Weighted Anderson clusters for a spin-½ Heisenberg strip with five sites and two squares per cell

Each cell n ∈ ℤ has spins aₙ, bₙ, cₙ, dₙ and fₙ of length ½ (ħ = 1), and

H = Σₙ [aₙ·bₙ + fₙ·aₙ₊₁ + aₙ·cₙ + dₙ·aₙ₊₁ + bₙ·dₙ + cₙ·fₙ + cₙ·dₙ].

Bound the ground-state energy per cell, e, by sharing each coupling among its copies in a finite cluster, equally and then optimally.

Gaps and percentage ranges come from the printed, rounded bounds, and the ranges are rounded outwards (lower ends down, upper ends up).

If the translates of K add up to H, then e is at least K's lowest level. All bounds are verified and rounded outwards. On the consecutive sites a₁, b₁, c₁, d₁, f₁, a₂ (written a₁…a₂), equal shares give

K = a₁·b₁ + f₁·a₂ + a₁·c₁ + d₁·a₂ + b₁·d₁ + c₁·f₁ + c₁·d₁.

The sectors of K begin at −3.1294 for total spin 0 (5 multiplets), −2.310 for 1 (9), −0.75 for 2 (5) and 1.75 for 3 (1). The lowest is a root of 64λ³ + 240λ² + 108λ − 51. So e ≥ −3.130.

On a₁…b₂, equal shares give

K = (1/2) (a₁·b₁ + a₂·b₂) + f₁·a₂ + a₁·c₁ + d₁·a₂ + b₁·d₁ + c₁·f₁ + c₁·d₁.

The sectors of K begin at −2.927 for total spin ½ (14 multiplets), −2.230 for 3/2 (14), −0.724 for 5/2 (6) and 1.75 for 7/2 (1). So e ≥ −2.927.

The lowest multiplet has ⟨a₁·b₁⟩ = −0.45 and ⟨a₂·b₂⟩ = −0.24. To first order, moving part of a positive coupling to a copy with a higher mean raises the level. Optimizing and rounding gives

K = 0.25 a₁·b₁ + 0.75 a₂·b₂ + f₁·a₂ + a₁·c₁ + d₁·a₂ + b₁·d₁ + c₁·f₁ + c₁·d₁.

The sectors of K begin at −2.9043 for total spin ½, −2.274 for 3/2, −0.735 for 5/2 and 1.75 for 7/2. So e ≥ −2.905.

Matrix-product states of bond dimension χ give e ≤ −2.332 (χ = 2), −2.635 (χ = 4), −2.666 (χ = 8), −2.672 (χ = 16) and −2.673 (χ = 32 to 48). For 13 of the 35 clusters tried, picked by their results, the table has the lower bound with equal shares, that level's total spin, and the bound with optimized shares. A gap is the distance to −2.673 as a fraction of |e| ≈ 2.673.

cluster | spins | states | equal shares | total spin | gap | optimized | gap | time
a₁…a₂ | 6 | 64 | −3.130 | 0 | 17% | −3.130 | 17% | 0.02 s
b₁…c₂ | 7 | 128 | −2.892 | ½ | 8.2% | −2.892 | 8.2% | 0.02 s
a₁…c₂ | 8 | 256 | −2.799 | 1 | 4.7% | −2.765 | 3.4% | 0.04 s
b₁…d₂ | 8 | 256 | −2.946 | 0 | 10% | −2.878 | 7.7% | 0.06 s
c₁…f₂ | 8 | 256 | −2.946 | 0 | 10% | −2.878 | 7.7% | 0.05 s
d₁…a₃ | 8 | 256 | −2.799 | 1 | 4.7% | −2.765 | 3.4% | 0.04 s
f₁…b₃ | 8 | 256 | −2.883 | 0 | 7.9% | −2.863 | 7.1% | 0.04 s
b₁…f₂ | 9 | 512 | −2.761 | ½ | 3.3% | −2.757 | 3.1% | 0.05 s
a₁…f₂ | 10 | 1024 | −2.946 | 0 | 10% | −2.756 | 3.1% | 0.2 s
a₁…a₃ | 11 | 2048 | −2.848 | ½ | 6.5% | −2.726 | 2.0% | 0.1 s
b₁…c₃ | 12 | 4096 | −2.757 | 1 | 3.1% | −2.720 | 1.8% | 0.3 s
a₁…c₃ | 13 | 8192 | −2.788 | ½ | 4.3% | −2.717 | 1.6% | 0.5 s
a₁…d₃ | 14 | 16384 | −2.846 | 0 | 6.5% | −2.714 | 1.5% | 2 s

So −2.714 ≤ e ≤ −2.673. The lower bound comes from the row a₁…d₃, whose shares are listed below. Optimized, a₁…f₂ already beats the −2.757 of twelve spins with equal shares. The cluster c₁…f₂, which cuts a₁·c₁, b₁·d₁ on the left and f₂·a₃, d₂·a₃ on the right, leaves an optimized gap of 0.205, which is 2.2 times the 0.092 of a₁…c₂, which cuts f₀·a₁, d₀·a₁ on the left and b₂·d₂, c₂·f₂, c₂·d₂ on the right.

On a₁…d₃, the rounded shares below, listed from left to right, prove e ≥ −2.714. At the optimum, some state of the lowest level gives all copies of a term one mean. The means are uncertified.

term | copies' means at equal shares | new shares | common mean at the optimum | trial state
aₙ·bₙ | −0.59, −0.25, −0.36 | 0.02, 0.71, 0.27 | −0.382 | −0.378
fₙ·aₙ₊₁ | −0.43, −0.34 | 0.63, 0.37 | −0.380 | −0.378
aₙ·cₙ | −0.34, −0.19, −0.36 | 0.1, 0.73, 0.17 | −0.313 | −0.298
dₙ·aₙ₊₁ | −0.43, −0.35 | 0.57, 0.43 | −0.301 | −0.298
bₙ·dₙ | −0.35, −0.51, −0.50 | 0.3, 0.67, 0.03 | −0.486 | −0.473
cₙ·fₙ | −0.48, −0.57 | 0.33, 0.67 | −0.480 | −0.473
cₙ·dₙ | −0.37, −0.31, −0.50 | 0.32, 0.7, −0.02 | −0.371 | −0.374

The classical energy is −1.75, so fluctuations deepen it by 52.7 to 55.1%. Linear spin-wave theory gives −2.5767, above [−2.714, −2.673].

With coupling J on cₙ·dₙ, the cluster a₁…b₂ has these rounded best shares. The upper bounds use χ ≤ 16.

J | equal-share bound | shares of aₙ·bₙ | e ≥ | e ≤
0.25 | −2.715 | 0.45, 0.55 | −2.713 | −2.447
0.5 | −2.774 | 0.4, 0.6 | −2.766 | −2.509
1.5 | −3.127 | 0.25, 0.75 | −3.085 | −2.882
2 | −3.367 | 0.125, 0.875 | −3.300 | −3.131